The curvature of the energy in N for the Bose–Hubbard model on an open chain of three sites

The bonds ⟨ij⟩ are 1–2, 2–3. N bosons have H = −Σ t(bᵢ†bⱼ + bⱼ†bᵢ) + Σ U nᵢ(nᵢ − 1)/2. With E(N) the lowest eigenvalue, is G = E(N + 1) + E(N − 1) − 2E(N) positive?
  (a) N = 3; t = 3; U = −2
  (b) N = 3; t = 1; U = −2

Bounds are rounded outwards (lower ones down, upper ones up). Percentages come from the rounded numbers as printed.

(a) Take N = 2. Use the symmetric wavefunction ψ of the N positions, labelled by the sites' occupations. A hop from a site with n bosons then carries a factor n. No off-diagonal element is positive, so by Perron–Frobenius some ground state is nonnegative and has every symmetry. Up to the site permutation (1 3), the amplitudes (with their weights) are ψ₁ on 200 (2), ψ₂ on 110 (4), ψ₃ on 101 (2), ψ₄ on 020 (1). The weight w counts the configurations that share an amplitude, times N!/Π nᵢ!. H is symmetric for the squared norm Σ wψ², and ⟨H⟩ = Σ wψ(Hψ)/Σ wψ². On the amplitudes, H acts as
  (Hψ)₁ = −2ψ₁ − 6ψ₂
  (Hψ)₂ = −3ψ₁ − 3ψ₃ − 3ψ₄
  (Hψ)₃ = −6ψ₂
  (Hψ)₄ = −12ψ₂ − 2ψ₄
For any positive ψ, the lowest level is a weighted average of the entry-by-entry ratios Hψ/ψ, as the overlap of ψ with that nonnegative ground state shows. So the least ratio is a lower bound (Barta), while ⟨H⟩ is an upper bound. ψ = (14, 17, 11, 28) gives Hψ = (−130, −159, −102, −260), with ratios of about −9.29, −9.35, −9.27, −9.29. The least gives E(2) ≥ −159/17 ≥ −9.3530, and ⟨H⟩ = (−3640 − 10812 − 2244 − 7280)/(392 + 1156 + 242 + 784) = −1332/143 ≤ −9.3146.

Take N = 3. The amplitudes (with their weights) are ψ₁ on 300 (2), ψ₂ on 210 (6), ψ₃ on 201 (6), ψ₄ on 120 (6), ψ₅ on 111 (6), ψ₆ on 030 (1). Now
  (Hψ)₁ = −6ψ₁ − 9ψ₂
  (Hψ)₂ = −3ψ₁ − 2ψ₂ − 3ψ₃ − 6ψ₄
  (Hψ)₃ = −3ψ₂ − 2ψ₃ − 6ψ₅
  (Hψ)₄ = −6ψ₂ − 2ψ₄ − 6ψ₅ − 3ψ₆
  (Hψ)₅ = −6ψ₃ − 6ψ₄
  (Hψ)₆ = −18ψ₄ − 6ψ₆
ψ = (15, 15, 9, 21, 12, 40) gives Hψ = (−225, −228, −135, −324, −180, −618), with ratios of about −15, −15.2, −15, −15.43, −15, −15.45. The least gives E(3) ≥ −15.45, and ⟨H⟩ = (−6750 − 20520 − 7290 − 40824 − 12960 − 24720)/(450 + 1350 + 486 + 2646 + 864 + 1600) ≤ −15.2871.

Take N = 4. The amplitudes (with their weights) are ψ₁ on 400 (2), ψ₂ on 310 (8), ψ₃ on 301 (8), ψ₄ on 220 (12), ψ₅ on 211 (24), ψ₆ on 202 (6), ψ₇ on 130 (8), ψ₈ on 121 (12), ψ₉ on 040 (1). Now
  (Hψ)₁ = −12ψ₁ − 12ψ₂
  (Hψ)₂ = −3ψ₁ − 6ψ₂ − 3ψ₃ − 9ψ₄
  (Hψ)₃ = −3ψ₂ − 6ψ₃ − 9ψ₅
  (Hψ)₄ = −6ψ₂ − 4ψ₄ − 6ψ₅ − 6ψ₇
  (Hψ)₅ = −3ψ₃ − 3ψ₄ − 2ψ₅ − 3ψ₆ − 6ψ₈
  (Hψ)₆ = −12ψ₅ − 4ψ₆
  (Hψ)₇ = −9ψ₄ − 6ψ₇ − 9ψ₈ − 3ψ₉
  (Hψ)₈ = −12ψ₅ − 6ψ₇ − 2ψ₈
  (Hψ)₉ = −24ψ₇ − 12ψ₉
ψ = (8, 7, 4, 9, 5, 4, 16, 8, 36) gives Hψ = (−180, −159, −90, −204, −109, −76, −357, −172, −816), with ratios of about −22.5, −22.71, −22.5, −22.67, −21.8, −19, −22.31, −21.5, −22.67. The least gives E(4) ≥ −159/7 ≥ −22.7143, and ⟨H⟩ = (−2880 − 8904 − 2880 − 22032 − 13080 − 1824 − 45696 − 16512 − 29376)/(128 + 392 + 128 + 972 + 600 + 96 + 2048 + 768 + 1296) ≤ −22.2750.

Hence G ≥ −22.7143 − 9.353 − 2·(−15.2871) = −1.4931 and G ≤ −22.275 − 9.3146 − 2·(−15.45) = −0.6896, a range of 78% of the uncertified numerical value −1.035. So G < 0, and N = 3 minimizes E − μN at no chemical potential μ.

(b) Take N = 2. Up to the site permutation (1 3), the amplitudes (with their weights) are ψ₁ on 200 (2), ψ₂ on 110 (4), ψ₃ on 101 (2), ψ₄ on 020 (1). Now
  (Hψ)₁ = −2ψ₁ − 2ψ₂
  (Hψ)₂ = −ψ₁ − ψ₃ − ψ₄
  (Hψ)₃ = −2ψ₂
  (Hψ)₄ = −4ψ₂ − 2ψ₄
ψ = (12, 11, 6, 24) gives Hψ = (−46, −42, −22, −92), with ratios of about −3.83, −3.82, −3.67, −3.83. The least gives E(2) ≥ −23/6 ≥ −3.8334, and ⟨H⟩ = (−1104 − 1848 − 264 − 2208)/(288 + 484 + 72 + 576) = −1356/355 ≤ −3.8197.

Take N = 3. The amplitudes (with their weights) are ψ₁ on 300 (2), ψ₂ on 210 (6), ψ₃ on 201 (6), ψ₄ on 120 (6), ψ₅ on 111 (6), ψ₆ on 030 (1). Now
  (Hψ)₁ = −6ψ₁ − 3ψ₂
  (Hψ)₂ = −ψ₁ − 2ψ₂ − ψ₃ − 2ψ₄
  (Hψ)₃ = −ψ₂ − 2ψ₃ − 2ψ₅
  (Hψ)₄ = −2ψ₂ − 2ψ₄ − 2ψ₅ − ψ₆
  (Hψ)₅ = −2ψ₃ − 2ψ₄
  (Hψ)₆ = −6ψ₄ − 6ψ₆
ψ = (13, 7, 3, 11, 4, 40) gives Hψ = (−99, −52, −21, −84, −28, −306), with ratios of about −7.62, −7.43, −7, −7.64, −7, −7.65. The least gives E(3) ≥ −7.65, and ⟨H⟩ = (−2574 − 2184 − 378 − 5544 − 672 − 12240)/(338 + 294 + 54 + 726 + 96 + 1600) = −1966/259 ≤ −7.5907.

Take N = 4. The amplitudes (with their weights) are ψ₁ on 400 (2), ψ₂ on 310 (8), ψ₃ on 301 (8), ψ₄ on 220 (12), ψ₅ on 211 (24), ψ₆ on 202 (6), ψ₇ on 130 (8), ψ₈ on 121 (12), ψ₉ on 040 (1). Now
  (Hψ)₁ = −12ψ₁ − 4ψ₂
  (Hψ)₂ = −ψ₁ − 6ψ₂ − ψ₃ − 3ψ₄
  (Hψ)₃ = −ψ₂ − 6ψ₃ − 3ψ₅
  (Hψ)₄ = −2ψ₂ − 4ψ₄ − 2ψ₅ − 2ψ₇
  (Hψ)₅ = −ψ₃ − ψ₄ − 2ψ₅ − ψ₆ − 2ψ₈
  (Hψ)₆ = −4ψ₅ − 4ψ₆
  (Hψ)₇ = −3ψ₄ − 6ψ₇ − 3ψ₈ − ψ₉
  (Hψ)₈ = −4ψ₅ − 2ψ₇ − 2ψ₈
  (Hψ)₉ = −8ψ₇ − 12ψ₉
ψ = (6, 2, 1, 2, 1, 1, 6, 2, 32) gives Hψ = (−80, −25, −11, −26, −10, −8, −80, −20, −432), with ratios of about −13.33, −12.5, −11, −13, −10, −8, −13.33, −10, −13.5. The least gives E(4) ≥ −27/2 = −13.5, and ⟨H⟩ = (−960 − 400 − 88 − 624 − 240 − 48 − 3840 − 480 − 13824)/(72 + 32 + 8 + 48 + 24 + 6 + 288 + 48 + 1024) ≤ −13.2283.

Hence G ≥ −13.5 − 3.8334 − 2·(−7.5907) = −2.152 and G ≤ −13.2283 − 3.8197 − 2·(−7.65) = −1.748, a range of 20% of the numerical value −1.974. So G < 0, and N = 3 minimizes E − μN at no chemical potential μ.